Matching powers in a factorization for a linear rotor in an axial field

(a) A linear rotor has H = L² + V with V = 3 cos θ − (33/4) cos²θ − 9 cos³θ − 9 cos⁴θ, in units of its rotational constant. E₀ is its lowest energy with L_z = 1. Choose the factorization so as to cancel as much of V as possible. Does it give E₀ exactly?
(b) As in (a), with V = 4 cos θ − 10 cos²θ − 12 cos³θ − 9 cos⁴θ.

Bounds are rounded outwards (lower ones down, upper ones up). Percentages come from the rounded numbers as printed.

(a) Writing ψ = f(θ) sin θ e^(iϕ) turns H into −∇² + V on f, where ∇²f = f″ + 3f′ cot θ, with weight sin³θ, and V gains the constant 2. With c = cos θ ∈ [−1, 1] and the constant 2 included, V = −9c⁴ − 9c³ − 33c²/4 + 3c + 2.

For real W(θ), integrating ‖f′ + Wf‖² by parts gives H = A†A + U, with A = d/dθ + W and U = V + div W − W², where div W = W′ + 3W cot θ. As A†A ≥ 0, E₀ ≥ inf U, and a number lies under U if the difference can be written with no negative term. Take W = (ac + b) sin θ, and cancel the coefficients in U of
  c⁴: a² − 9 = 0, take a = 3
  c³: 2ab − 9 = 6b − 9 = 0, so b = 3/2

With W = (3c + 3/2) sin θ,
  div W = 15c² + 6c − 3 and W² = −9c⁴ − 9c³ + 27c²/4 + 9c + 9/4
  U = −13/4
is constant. A annihilates χ = exp(−∫W), and χ is smooth and bounded. So E₀ = −13/4 exactly.

For comparison: take f = 1 + 2c + 5c², so that f′ = (−10c − 2) sin θ. Averaging over the normalized measure, ⟨cⁿ⁺²⟩/⟨cⁿ⟩ = (n + 1)/(n + 5) and odd moments vanish, so ⟨c²⟩ = 1/5, ⟨c⁴⟩ = 3/35, ⟨c⁶⟩ = 1/21 and ⟨c⁸⟩ = 1/33. Then
  norm = ⟨25c⁴ + 20c³ + 14c² + 4c + 1⟩ = 15/7 + 14/5 + 1 = 208/35
  kinetic = ⟨−100c⁴ − 40c³ + 96c² + 40c + 4⟩ = −60/7 + 96/5 + 4 = 512/35
  potential = ⟨−225c⁸ − 405c⁷ − 2049c⁶/4 − 252c⁵ − 101c⁴/2 + 40c³ + 127c²/4 + 11c + 2⟩ = −75/11 − 683/28 − 303/70 + 127/20 + 2 = −10468/385
and E₀ ≤ (512/35 − 10468/385)/(208/35) = −93/44 < −2.11. That is too high by 5.7% of the height above the bottom of the well (20.0).

(b) With c = cos θ ∈ [−1, 1] and the constant 2 included, V = −9c⁴ − 12c³ − 10c² + 4c + 2.

Take W = (ac + b) sin θ, and cancel the coefficients in U of
  c⁴: a² − 9 = 0, take a = 3
  c³: 2ab − 12 = 6b − 12 = 0, so b = 2

With W = (3c + 2) sin θ,
  div W = 15c² + 8c − 3 and W² = −9c⁴ − 12c³ + 5c² + 12c + 4
  U = −5
is constant. A annihilates χ = exp(−∫W), and χ is smooth and bounded. So E₀ = −5 exactly.

For comparison: take f = 1 + 3c + 6c², so that f′ = (−12c − 3) sin θ. Averaging over the normalized measure, ⟨cⁿ⁺²⟩/⟨cⁿ⟩ = (n + 1)/(n + 5) and odd moments vanish, so ⟨c²⟩ = 1/5, ⟨c⁴⟩ = 3/35, ⟨c⁶⟩ = 1/21 and ⟨c⁸⟩ = 1/33. Then
  norm = ⟨36c⁴ + 36c³ + 21c² + 6c + 1⟩ = 108/35 + 21/5 + 1 = 58/7
  kinetic = ⟨−144c⁴ − 72c³ + 135c² + 72c + 9⟩ = −432/35 + 27 + 9 = 828/35
  potential = ⟨−324c⁸ − 756c⁷ − 981c⁶ − 522c⁵ − 75c⁴ + 84c³ + 56c² + 16c + 2⟩ = −108/11 − 327/7 − 45/7 + 56/5 + 2 = −19158/385
and E₀ ≤ (828/35 − 19158/385)/(58/7) = −1005/319 < −3.15. That is too high by 8.4% of the height above the bottom of the well (22.0).